Three qubits on a chain with ZZ coupling, and one mode with tilted coupling

With Pauli matrices X, Y, Z and an untruncated oscillator a, in units of a's quantum,
H = 0.5(Z₁ + Z₂ + Z₃) + Z₁Z₂ + Z₂Z₃ + a†a + (0.5(X₁ + X₂ + X₃) + 0.25(Z₁ + Z₂ + Z₃))(a + a†).
Bound the ground energy E from below, by sums of squares and by constraints on the ground state's moments.

Bounds are rounded outwards (lower ones down, upper ones up). Gaps and percentages come from the printed numbers, unless stated otherwise.

H is real and commutes with the relabelling (3 → 1, 1 → 3). A Ritz state with up to 20 quanta gives E ≤ −3.39365460, which is S ≈ 0.894 below the uncoupled level at −2.500. Dropping the square A†A with A = 0.5(X₁ + X₂ + X₃) + 0.25(Z₁ + Z₂ + Z₃) + a leaves −0.9375 + 0.5(Z₁ + Z₂ + Z₃) − 0.5(X₁X₂ + X₁X₃ + X₂X₃) − 0.25(X₁Z₂ + Z₁X₂ + X₁Z₃ + Z₁X₃ + X₂Z₃ + Z₂X₃) + 0.875(Z₁Z₂ + Z₂Z₃) − 0.125Z₁Z₃, so E ≥ −3.8744, a gap of 0.54 S.

Any other squares A†A may be dropped too, if what remains acts on the qubits alone. Letting A combine a, a† and qubit operators of the same symmetry gives −3.4279, closing 93% of that gap. Further terms in A, the best pair first, with the runners-up in brackets:
Z₂a and Z₂a†: −3.4071, 97% closed (in their place, the pair with X₁X₃a would reach about −3.4077 and that with Z₁Z₂Z₃a −3.4153).
X₂a and X₂a†: −3.39407, 99.9% closed (in their place, the pair with iY₂a would reach about −3.39407 and that with X₁X₂X₃a −3.39957).

Pruned and rounded, such a certificate is H = R + Σ Qᵢⱼvᵢ†vⱼ, with Q positive semidefinite and given by its lower triangle:
v = (X₁ + X₃, i(Y₁ + Y₃), Z₁ + Z₃, X₂, iY₂, Z₂, i(Y₁Z₂ + Z₂Y₃), a, a†, Z₂a, Z₂a†),
Q = [0.255; −0.071, 0.096; 0.119, 0.031, 0.113; 0.26, −0.128, 0.074, 0.31; 0.124, −0.062, 0.034, 0.148, 0.073; 0.124, −0.014, 0.076, 0.112, 0.053, 0.068; −0.096, 0.035, −0.038, −0.105, −0.05, −0.045, 0.039; 0.457, −0.084, 0.254, 0.435, 0.205, 0.236, −0.169, 0.854; 0.043, −0.04, −0.004, 0.065, 0.031, 0.014, −0.019, 0.061, 0.02; −0.038, 0.075, 0.037, −0.087, −0.043, −0.001, 0.022, −0.03, −0.03, 0.063; 0.038, −0.075, −0.037, 0.087, 0.043, 0.001, −0.022, 0.03, 0.03, −0.061, 0.063].
Expanding reproduces H's terms with oscillators, for example:
X₁a: 0.457 + 0.043 = 0.5
Z₁a: 0.254 − 0.004 = 0.25
X₂a: 0.435 + 0.065 − 0.043 + 0.043 = 0.5
Z₂a: 0.236 + 0.014 = 0.25
a†a: 0.854 + 0.02 + 0.063 + 0.063 = 1
a: −0.001 + 0.001 = 0
iY₁a: 0.084 − 0.04 − 0.022 − 0.022 = 0
iY₂a: 0.087 + 0.087 − 0.205 + 0.031 = 0
X₁Z₂a: −0.038 + 0.038 = 0
iY₁Z₂a: −0.075 − 0.075 + 0.169 − 0.019 = 0
What remains is R = −1.54 − 0.062(X₁ + X₃) + 0.358(Z₁ + Z₃) − 0.106X₂ + 0.596Z₂ − 0.52(X₁X₂ + X₂X₃) − 0.172(X₁Z₂ + Z₂X₃) + 0.334(Y₁Y₂ + Y₂Y₃) − 0.148(Z₁X₂ + X₂Z₃) + 0.656(Z₁Z₂ + Z₂Z₃) − 0.51X₁X₃ − 0.238(X₁Z₃ + Z₁X₃) − 0.27Y₁Y₃ − 0.226Z₁Z₃ − 0.14Y₁Z₂Y₃, whose lowest eigenvalue gives E ≥ −3.503. This short version closes 77% of the first gap.

Allowing every A that is linear in the oscillator is the same as minimizing ⟨H⟩ over moments of degree 2 with all ⟨A†A⟩ ≥ 0, and gives −3.39384. An eigenstate also has ⟨[H, O]⟩ = 0, which that optimum violates. Of the most violated cases, these four gain most, with shares from unrounded bounds:
[H, X₂a] = −0.5 + 0.25iY₂ − 0.5(X₁X₂ + X₂X₃) − 0.25(Z₁X₂ + X₂Z₃) − X₂a + iY₂a + 2i(Z₁Y₂a + Y₂Z₃a) + 0.5i(Y₂a² + Y₂a†a) has the mean 0.0079. Imposed alone, it closes 19% of what is left.
[H, Z₂a] = −0.25 − 0.5iY₂ − 0.5(X₁Z₂ + Z₂X₃) − 0.25(Z₁Z₂ + Z₂Z₃) − Z₂a − i(Y₂a² + Y₂a†a) has the mean −0.010. Imposed alone, it closes 16% of what is left.
[H, X₁X₂Z₃a] = −0.25X₁X₂ − 0.5(X₁Z₃ + X₂Z₃) − 0.5iX₁X₂Y₃ + 0.25i(X₁Y₂Z₃ + Y₁X₂Z₃) + 2iX₁Y₂a − X₁X₂Z₃a + i(X₁Y₂Z₃a + Y₁X₂Z₃a) − i(X₁X₂Y₃a² + X₁X₂Y₃a†a) + 0.5i(X₁Y₂Z₃a² + X₁Y₂Z₃a†a + Y₁X₂Z₃a² + Y₁X₂Z₃a†a) has the mean 0.0079. Imposed alone, it closes 13% of what is left.
[H, X₁Z₂a] = −0.25X₁ − 0.5Z₂ − 0.5iX₁Y₂ + 0.25iY₁Z₂ − 0.5X₁Z₂X₃ − 0.25X₁Z₂Z₃ + 2iY₁a − X₁Z₂a + iY₁Z₂a − i(X₁Y₂a² + X₁Y₂a†a) + 0.5i(Y₁Z₂a² + Y₁Z₂a†a) has the mean 0.0085. Imposed alone, it closes 11% of what is left.
A ground state has ⟨O†[H, O]⟩ ≥ 0 as well, since O cannot lower its energy. One case limits the fourth moment:
O = a²: ⟨X₁a†²a + X₂a†²a + X₃a†²a + 0.5(Z₁a†²a + Z₂a†²a + Z₃a†²a) + 2a†²a²⟩ ≤ 0.

In the table O runs over the products whose commutator fits the degree, and ⟨Oᵢ†[H, Oⱼ]⟩ is a positive matrix. A row keeps the bound from a subset of its constraints if that came out higher.
constraints | moments | lower bound | gap/S | time
degree 2: squares | 127 | −3.39384 | 2.1e-4 | 40 ms
and [H, O] | 127 | −3.3936575 | 3.2e-6 | 60 ms
and O†[H, O] | 127 | −3.3936575* | 3.2e-6 | 0.3 s
degree 4: squares alone | 311 | −3.39384 | 2.1e-4 | 0.5 s
and O†[H, O] for O = a² | 311 | −3.393669 | 1.6e-5 | 0.4 s
and [H, O] | 311 | −3.39365511 | 5.7e-7 | 0.5 s
and O†[H, O] | 311 | −3.39365511* | 5.7e-7 | 10 s
*Proved, but the solver was too inaccurate to tell whether these constraints give more.
Squares of degree 4 alone gain nothing, as their quartic terms cannot cancel. The solver's residuals are bounded with the ground state's ‖aᵏψ‖ ≤ 2.25ᵏ, which follows from taking those powers for O. Maximizing ⟨H⟩ under the last row's constraints gives E ≤ −3.373 with no trial state.

With ⟨H⟩ held below the Ritz bound, the sixth row encloses these moments of the equal mixture of ground states:
moment | first row's optimum (uncertified) | proved
⟨Z₁⟩ | −0.599 | [−0.5988, −0.5987]
⟨Z₂⟩ | 0.066 | [0.0663, 0.0664]
⟨Z₁Z₂⟩ | −0.247 | [−0.2467, −0.2466]
⟨X₁a⟩ | −1.162 | [−1.1627, −1.1626]
⟨Z₁a⟩ | −0.833 | [−0.8338, −0.8337]
⟨X₂a⟩ | −1.377 | [−1.3766, −1.3765]
⟨Z₂a⟩ | −0.036 | [−0.0357, −0.0356]
⟨a²⟩ | 2.276 | [2.2766, 2.2768]
⟨a†a⟩ | 2.218 | [2.2185, 2.2187]